Jaynes–Cummings–Hubbard model on the cross-linked ladder at filling 1

Each site of the infinite cross-linked ladder (two legs, with both diagonals in every square) holds any number of photons a, and one two-level atom with lowering operator σ, so that n = a†a + σ†σ counts excitations. A site has 2 leg bonds, 1 rung bond and 2 diagonal bonds.
H = −Σ_leg K_ij − Σ_rung K_ij − 3 Σ_diagonal K_ij + Σ u_i, with K_ij = a_i†a_j + h.c. and u = 15σ†σ − 30(a†σ + σ†a).
Bound e, the lowest energy per site at mean density ⟨n⟩ = 1.

Bounds and percentage ranges are rounded outwards (lower ends down, upper ends up), and the tail's coefficients down. Gaps and other percentages come from the printed numbers.

Anderson's bound writes H as a sum of overlapping cluster Hamiltonians h, each at least its lowest level. A chemical potential handles the density: replacing u by v = u + 23n shifts e by 23. Each h conserves N = Σ n, so small N can be diagonalized (levels at or near the minimum are rounded down, to certified floors). For the tail of large N, h is bounded by a sum of one-site floors, since ±K_ij ≤ n_i + n_j, and a tangent to the lower polariton, 15/2 − √(225/4 + 900n), gives u ≥ −1444/91 − (900/91)n.
A leg bond has h = −K₁₂ + (1/9)(v₁ + v₂). On |σ, σ⟩, |a, σ⟩, |a, a⟩, |aσ, 0⟩, |a², 0⟩ (symmetrized) it is [76/9, −(10/3)√2, 0, 0, 0; −(10/3)√2, 61/9, −(10/3)√2, −1, 0; 0, −(10/3)√2, 46/9, 0, −2; 0, −1, 0, 61/9, −(10/3)√2; 0, 0, −2, −(10/3)√2, 46/9]. For N = 0…5 the lowest levels are 0, −0.701, −1.0346, −0.945, −0.634, −0.179. For whole n the floor is (374/819)n − 1.7632 ≥ 0.44n − 1.7632 on each end, so h ≥ 0.44N − 3.5264, which is at least −0.8864 from N = 6 on.
A rung bond has the same h as a leg bond.
A diagonal bond has 3 times the h of a leg bond.
So e ≥ −23 − 1.0346 + 1/2 × (−1.0346) − 3.1038 ≥ −27.656.

Trial states bound e from above. The best Gutzwiller product of one-site states that was found has probabilities P(0), P(1), … ≈ 0.244, 0.544, 0.182, 0.027, 0.003, <0.001, … with |⟨a⟩| = 0.83 and |⟨σ⟩| = 0.40. From its unrounded amplitudes, on-site energy −20.4419 and hopping −6.1777 give e ≤ −26.619. Products of clusters of 2 sites, holding 1/2 of the diagonal bonds, give −26.652. Matrix-product states of bond dimension 2, 4, 8 and 12 give −26.716, −26.758, −26.766 and −26.767.

In the table, a cluster's bonds first have equal weights within a class, each with its share of its ends. Then each u, n and bond gets its own weight. The chemical potential is optimized for every entry. Sectors up to the listed N (lower for a row's smaller clusters) are certified one by one, on symmetric states, which hold the lowest level by Perron–Frobenius. A 4-clique is four mutually bonded sites, and also counts as two triangles on one bond. An asterisk means that the tail's floor is reached, so a higher N could do better. Gaps from the reweighted bounds to −26.767 are relative to T = 6.13, the size of the hopping energy in the matrix-product state.
clusters | sites | N ≤ | states in the largest sector | e ≥ (equal) | e ≥ (reweighted) | gap | seconds
bonds | 2, 2, 2 | 18 | 37 | −27.656 | −27.656 | 15% | 0.3
pairs of adjacent bonds of one class + rung bonds | 3, 3, 2 | 10 | 211 | −27.324 | −27.306* | 8.8% | 0.9
triangles | 3 | 20 | 1602 | −27.284 | −27.272 | 8.2% | 2
4-cliques | 4 | 12 | 1186 | −27.125 | −27.125 | 5.8% | 0.4
two triangles on one bond | 4, 4, 4 | 15 | 4766 | −27.116 | −27.095 | 5.4% | 5

Once averaged over the lattice's symmetries, a state has the same ⟨n⟩, ⟨u⟩ and ⟨K⟩ throughout each class, and reweighting exploits that. The optimum of the equally weighted two triangles on one bond has these uncertified averages (leaving out a cluster whose bonds' best weights are nearly 0, where any missing share lies):
part | averages | its best share of the class's u or K
α: 4 sites of degree 3 | ⟨n⟩ = 1.00, ⟨u⟩ = −20.99 | 0.04
2 rung bonds α–α | ⟨K⟩ = 1.32 | 0.04
2 diagonal bonds α–α | ⟨K⟩ = 1.38 | 0.03
2 leg bonds α–α | ⟨K⟩ = 1.32 | 0.07
β: 1 site of degree 3 | ⟨n⟩ = 1.00, ⟨u⟩ = −20.86 | 0.42
γ: 1 site of degree 3 | ⟨n⟩ = 1.00, ⟨u⟩ = −21.02 | 0.14
δ: 2 sites of degree 2 | ⟨n⟩ = 1.00, ⟨u⟩ = −21.06 | 0.40
1 rung bond β–γ | ⟨K⟩ = 1.33 | 0.96
2 diagonal bonds β–δ | ⟨K⟩ = 1.37 | 0.97
2 leg bonds γ–δ | ⟨K⟩ = 1.34 | 0.92
After reweighting, ⟨u⟩ = −20.96 on sites, ⟨K⟩ = 1.34 on rung bonds, ⟨K⟩ = 1.37 on diagonal bonds and ⟨K⟩ = 1.36 to 1.37 on leg bonds. Leaving the weights of n, of u or of the bonds unoptimized gives −27.115, −27.115 or −27.115. With all weights free, also making equivalent sites agree on every P(n) up to n = 4 gives −27.094. Thus −27.094 ≤ e ≤ −26.767, and the Gutzwiller bound is too high by 2.4% to 7.8% of T.

With the hopping scaled by s, using reweighted 4-cliques:
s | e ≥ | Gutzwiller e ≤
1/4 | −23.666 | −23.423
1/2 | −24.447 | −23.917
3/4 | −25.669 | −25.146
5/4 | −28.701 | −28.213
3/2 | −30.351 | −29.880
2 | −33.794 | −33.362
As e is concave in s, the true hopping energy at s = 1 is at least (−33.794 + 26.767)/1 = −7.027 and at most (−26.767 + 24.447)/0.5 = −4.64.